Completing the square for He₄H⁸⁺ as a piece of the face-centred cubic lattice

Nuclei 1–5, of charges 2, 2, 1, 2, 2, are fixed at (0,0,0), (0,1,1), (1,0,1), (2,0,0) and (2,1,1), in units of 0.8/√2. An electron in ℝ³, at distances r₁, …, r₅ from them, has H = −½Δ − 2/r₁ − 2/r₂ − 1/r₃ − 2/r₄ − 2/r₅ in atomic units. We bound its ground energy E from below by an inequality that holds point by point.

Bounds are rounded outwards (lower ones down, upper ones up), and the proved floor on W also leaves a small margin. Gaps, and the percentages of them closed, come from the printed numbers.

For any real vector field F, ‖∇ψ + Fψ‖² ≥ 0 shows that E is at least the infimum of W = V + ½div F − ½|F|², V being H's potential. With unit vectors uᵢ pointing away from the nuclei, div uᵢ = 2/rᵢ. So F = 2u₁ + 2u₂ + u₃ + 2u₄ + 2u₅ cancels V exactly, but reaches |F| = 9 far away and proves only E ≥ −40.5.

The point group C₂v makes the sites within {1,2,4,5} equivalent. The distances are
site | to 1 | to 2 | to 3 | to 4 | to 5
1 | 0 | 0.8 | 0.8 | 1.13 | 1.39
3 | 0.8 | 0.8 | 0 | 0.8 | 0.8

Keep those cusps but let F = Σ fᵢuᵢ weaken with tᵢ = rᵢ/(rᵢ + 0.8). Then V + ½div F = Σ [(fᵢ − Zᵢ)/rᵢ + ½uᵢ·∇fᵢ], Zᵢ being the charges. Tuning the coefficients, and then searching among round ones nearby, gives
f₁ = 2 − 3.2t₁ − 5.5t₁² + 4.3t₁t₂ + 1.5t₁t₃ + 4.2t₁t₄ − 2.4t₁t₅,
f₃ = 1 − 2.3t₃ − 2.9t₃² + 1.3t₃(t₁+t₂+t₄+t₅),
and the others by symmetry. Far away every t is 1, so Σ fᵢ = 4×0.9 + 1 = 4.6 and W = −10.58. At some nearer points, in floating point, with W from the two rounded columns before it:
point | all tᵢ | all fᵢ | V + ½div F | ½F² | W
centroid | 0.47 0.47 0.29 0.47 0.47 | 0.84 0.84 0.80 0.84 0.84 | −10.691 | 0.085 | −10.776
midway 1–2 | 0.33 0.33 0.46 0.60 0.60 | 1.39 1.39 0.43 0.43 0.43 | −9.331 | 0.701 | −10.032
midway 1–3 | 0.33 0.46 0.33 0.53 0.57 | 1.44 0.75 0.73 0.49 0.63 | −9.903 | 0.476 | −10.379
midway 1–4 | 0.41 0.55 0.41 0.41 0.55 | 1.14 0.62 0.59 1.14 0.62 | −9.262 | 1.107 | −10.369
midway 1–5 | 0.46 0.46 0.33 0.46 0.46 | 0.88 0.88 0.72 0.88 0.88 | −10.466 | 0.256 | −10.722
At a nucleus W stays finite, but can depend on the direction of approach: −9.07 ± 0.73 at 1 and −10.28 ± 0.16 at 3. The lowest value that a search finds is −10.799, at the distances 0.71, 0.71, 0.25, 0.71, 0.71 from the nuclei. Points prove nothing between them, so interval arithmetic covers space, up to symmetry, with about 100000 boxes, and proves W ≥ −10.81 in all of them and beyond. Hence E ≥ −10.81.

W is concave in the coefficients, so tuning them is a convex problem. The proved floors below come from unrounded coefficients, tuned with a penalty on their size and a margin far away to spare boxes; the last column is the optimum without those, on sample points and uncertified. If ten million boxes give no proof, the penalty is raised, and the table counts only the last try. Gaps are measured from the top of −10.4210 ≤ E ≤ −10.4131, which 14 Sturmian shells give in 1.8 s.
terms in fᵢ | coefficients | E ≥ | gap/(−E) | boxes | time | optimum
tᵢ | 2 | −16.4 | 57% | 2000 | 0.4 s | −16.3
up to tᵢ² | 4 | −15 | 44% | 5000 | 0.2 s | −14.8
up to tᵢ⁴ | 8 | −11.9 | 14% | 40000 | 0.3 s | −11.8
up to tᵢ², tᵢtⱼ | 9 | −10.77 | 3.4% | 200000 | 0.9 s | −10.74
up to tᵢ³, tᵢtⱼ | 11 | −10.57 | 1.5% | 1000000 | 3.1 s | −10.56
up to tᵢ⁴, tᵢtⱼ, tᵢ²tⱼ, tᵢtⱼ² | 23 | −10.501 | 0.84% | 3000000 | 8.5 s | −10.500

From the optimum −14.8, two more powers of tᵢ close 68% of the gap, and the products tᵢtⱼ instead close 93%. In the second row, 73% of the optimum's Lagrange multipliers sit within 0.04 of {1,2,4,5}, where W swings over −10.64 ± 4.19 with the direction. With the products that swing is ± 0.60. Leaving out one product and its symmetric partners lowers the optimum −10.74 to −11.22 for t₁t₃ (0.8 apart), −10.98 for t₁t₂ (0.8 apart), −10.93 for t₁t₄ (1.13 apart) and −10.84 for t₁t₅ (1.39 apart).